Handy–Bessis bounds for the well 2x⁶ + 0.1x⁴ − 2x

A particle on the whole line has H = ½p² + V, with V = 2x⁶ + 0.1x⁴ − 2x and ħ = m = 1. Bound the lowest level, E₀.

Bounds, including derived ones, are rounded outwards (lower ones down, upper ones up). Widths come from the printed numbers.

The lowest state has no node, so μₜ = ∫xᵗψ dx are the moments of a positive measure. For a test function h, (H − E)h = R with
  R = −0.5h″ + (2x⁶ + 0.1x⁴ − 2x − E)h.
At E = E₀, ∫Rψ dx = 0. Taking h = xᵗ gives
  2μₜ₊₆ + 0.1μₜ₊₄ − 2μₜ₊₁ − Eμₜ − 0.5t(t − 1)μₜ₋₂ = 0
With μ₀ = 1, in terms of E, μ₁, μ₂, μ₃, μ₄ and μ₅,
  μ₆ = 0.5E + μ₁ − 0.05μ₄
  μ₇ = 0.5Eμ₁ + μ₂ − 0.05μ₅
  μ₈ = (200 − 10E − 20μ₁ + 200Eμ₂ + 400μ₃ + μ₄)/400
  μ₉ = (600μ₁ − 10Eμ₁ − 20μ₂ + 200Eμ₃ + 400μ₄ + μ₅)/400

Their Hankel matrix must be positive. For instance,
  μ₄μ₆ − μ₅² = 0.5Eμ₄ + μ₁μ₄ − 0.05μ₄² − μ₅² ≥ 0
Where that fails, some h has R > 0, which the integral above forbids at E₀. At E = −0.6,
  h = x⁴ − 2x³ − 3x² + 3x + 7
  h″ = 12x² − 12x − 6
  R = 2x¹⁰ − 4x⁹ − 5.9x⁸ + 5.8x⁷ + 13.7x⁶ − 1.7x⁵ + 5.3x⁴ + 4.8x³ − 13.8x² − 6.2x + 7.2
R is positive, with minimum 0.38 at x ≈ 0.698. As h > 0 too, the local energy E + R/h exceeds E, and E₀ > −0.6 (Barta).
At E = 1.4,
  h = x⁶ − 2x⁵ − 7x⁴ + 10x³ + 20x² − 12x − 17
  h″ = 30x⁴ − 40x³ − 84x² + 60x + 40
  R = 2x¹² − 4x¹¹ − 13.9x¹⁰ + 19.8x⁹ + 39.3x⁸ − 25x⁷ − 29.4x⁶ + 15.6x⁵ − 26.9x⁴ − 34x³ + 38x² + 20.8x + 3.8
R is positive, with minimum 1.4 at x ≈ −0.225. Here h changes sign at x ≈ −0.913 and 1.28. Kept only where h < 0, so that hR < 0, the test function is a trial state of energy below E, so E₀ < 1.4.
The table has the best bounds found as more moments are used, each with an exactly checked h. Diagonalization guides the search for E. The interval's width is relative to the first excitation energy, E₁ − E₀ ≈ 2.65.

moments up to | matrix size | E₀ | width | seconds
x⁶ | 4 | ≥ −1.2 | — | 0.01
x⁸ | 5 | ≥ −1.2 | — | 0.02
x¹⁰ | 6 | ≥ −0.4 | — | 0.02
x¹² | 7 | [0.24, 1.2] | 0.36 | 0.02
x¹⁴ | 8 | [0.24, 0.56] | 0.12 | 0.03
x¹⁶ | 9 | [0.39, 0.54] | 0.057 | 0.03
x²⁰ | 11 | [0.451, 0.477] | 0.0098 | 0.05
x²⁴ | 13 | [0.4680, 0.4718] | 0.0014 | 0.08
x²⁸ | 15 | [0.46873, 0.46924] | 1.9×10⁻⁴ | 0.1
x³² | 17 | [0.46896, 0.469038] | 2.9×10⁻⁵ | 0.1
x⁴⁰ | 21 | [0.4690137, 0.4690152] | 5.7×10⁻⁷ | 0.3

Any positive factor may multiply both the measure and the test function, which changes the recursion. With moments up to x¹⁶, and factors scaled to the diagonalized state's size:

factor | E₀ | width
exp(−0.4x²) | [0.39, 0.497] | 0.040
exp(−x²) | [0.439, 0.501] | 0.023
exp(−2x²) | [0.447, 0.494] | 0.018
exp(−0.3x⁴) | [0.453, 0.477] | 0.0091
exp(−0.7x⁴) | ≤ 0.497 | —
exp(−2x⁴) | ≤ 0.64 | —

With the factor exp(−0.3x⁴),
  R = −0.5h″ + 1.2x³h′ + (1.28x⁶ + 0.1x⁴ + 1.8x² − 2x − E)h
  1.28μₜ₊₆ + 0.1μₜ₊₄ + 0.6(2t + 3)μₜ₊₂ − 2μₜ₊₁ − Eμₜ − 0.5t(t − 1)μₜ₋₂ = 0
At E = 0.44,
  h = x⁸ − 4x⁷ − 2x⁶ + 27x⁵ + 6x⁴ − 80x³ − 52x² + 96x + 109.4
  h′ = 8x⁷ − 28x⁶ − 12x⁵ + 135x⁴ + 24x³ − 240x² − 104x + 96
  h″ = 56x⁶ − 168x⁵ − 60x⁴ + 540x³ + 72x² − 480x − 104
  R = 1.28x¹⁴ − 5.12x¹³ − 2.46x¹² + 34.16x¹¹ + 18.88x¹⁰ − 142.5x⁹ − 76.4x⁸ + 331.24x⁷ + 93.312x⁶ − 362.28x⁵ − 20.1x⁴ + 157.2x³ − 8.2x² − 21.04x + 3.864
R is positive, with minimum 0.12 at x ≈ 0.276. Also h > 0, so E₀ > 0.44.
At E = 0.52,
  h = x⁸ + 10x⁷ + 20x⁶ − 200x⁵ − 50x⁴ + 650x³ + 420x² − 820x − 833
  h′ = 8x⁷ + 70x⁶ + 120x⁵ − 1000x⁴ − 200x³ + 1950x² + 840x − 820
  h″ = 56x⁶ + 420x⁵ + 600x⁴ − 4000x³ − 600x² + 3900x + 840
  R = 1.28x¹⁴ + 12.8x¹³ + 25.7x¹² − 255x¹¹ − 50.6x¹⁰ + 912x⁹ + 692.08x⁸ − 2589.8x⁷ − 992.64x⁶ + 3422x⁵ + 106.7x⁴ − 1638x³ + 222.2x² + 142.4x + 13.16
R is positive, with minimum 1.3 at x ≈ 0.695. Here h changes sign at x ≈ −1.13 and 1.94, so E₀ < 0.52.

moments up to | E₀ with this factor | width | seconds
x⁶ | ≥ −0.6 | — | 0.01
x⁸ | [−0.6, 2.7] | 1.2 | 0.02
x¹⁰ | [0.22, 1.3] | 0.41 | 0.02
x¹² | [0.37, 0.55] | 0.068 | 0.02
x¹⁴ | [0.450, 0.508] | 0.022 | 0.03
x¹⁶ | [0.453, 0.477] | 0.0091 | 0.03
x²⁰ | [0.4676, 0.4697] | 7.9×10⁻⁴ | 0.05
x²⁴ | [0.46890, 0.46907] | 6.4×10⁻⁵ | 0.07
x²⁸ | [0.469005, 0.4690191] | 5.3×10⁻⁶ | 0.1
x³² | [0.4690138, 0.46901492] | 4.2×10⁻⁷ | 0.2
x⁴⁰ | [0.46901456, 0.46901458] | 7.5×10⁻⁹ | 0.4

Perturbation theory about the oscillator 2x², whose lowest state is exp(−x²), multiplies that state by 1 + h₁ + h₂ + …, with
  h₁ = (240x + 3x² − 78x⁴ − 40x⁶)/240
  h₂ = (−259200x + 774513x² − 170880x³ + 362754x⁴ − 195840x⁵ + 192576x⁶ − 76800x⁷ + 93216x⁸ + 36480x¹⁰ + 6400x¹²)/460800
Its partial sums, of the terms as rounded, compare with the best bounds on E₀ as follows.

order | energy term | sum | (sum − nearer bound)/(E₁ − E₀)
0 and 1 | 79/80 ≈ 0.988 | 0.988 | 0.20
2 | ≈ −1.681 | −0.693 | −0.44
3 | ≈ 15.366 | 14.673 | 5.4
4 | ≈ −331.816 | −317.143 | −120

Let E* be the lowest level for V = 2x⁶ + 0.1x⁴ − x. With test functions exp(−0.3x⁴) h,
  R = −0.5h″ + 1.2x³h′ + (1.28x⁶ + 0.1x⁴ + 1.8x² − x − E)h
  1.28μₜ₊₆ + 0.1μₜ₊₄ + 0.6(2t + 3)μₜ₊₂ − μₜ₊₁ − Eμₜ − 0.5t(t − 1)μₜ₋₂ = 0
  μ₆ = (50E + 50μ₁ − 90μ₂ − 5μ₄)/64
  μ₇ = (50Eμ₁ + 50μ₂ − 150μ₃ − 5μ₅)/64
  μ₈ = (3200 − 250E − 250μ₁ + 450μ₂ + 3200Eμ₂ + 3200μ₃ − 13415μ₄)/4096
At E = 0.5,
  h = x⁴ − x³ − 4x² + 1.7x + 6.3
  h′ = 4x³ − 3x² − 8x + 1.7
  h″ = 12x² − 6x − 8
  R = 1.28x¹⁰ − 1.28x⁹ − 5.02x⁸ + 2.076x⁷ + 14.264x⁶ − 6.23x⁵ − 15.67x⁴ + 9.6x³ + 5.64x² − 4.15x + 0.85
R is positive, with minimum 0.24 at x ≈ 0.292. Also h > 0, so E* > 0.5.
At E = 0.8,
  h = x⁶ − 2x⁵ − 4x⁴ + 6.7x³ + 12x² − 8.3x − 16
  h′ = 6x⁵ − 10x⁴ − 16x³ + 20.1x² + 24x − 8.3
  h″ = 30x⁴ − 40x³ − 48x² + 40.2x + 24
  R = 1.28x¹² − 2.56x¹¹ − 5.02x¹⁰ + 8.376x⁹ + 23.96x⁸ − 26.554x⁷ − 44.48x⁶ + 40.95x⁵ + 30.3x⁴ − 22.26x³ − 6.1x² + 2.54x + 0.8
R is positive, with minimum 0.058 at x ≈ 0.581. Here h changes sign at x ≈ −1.24 and 1.71, so E* < 0.8.
Moments up to x⁴⁰ put E* in [0.72931817, 0.72931819], and E* − E₀ in [0.26030359, 0.26030363].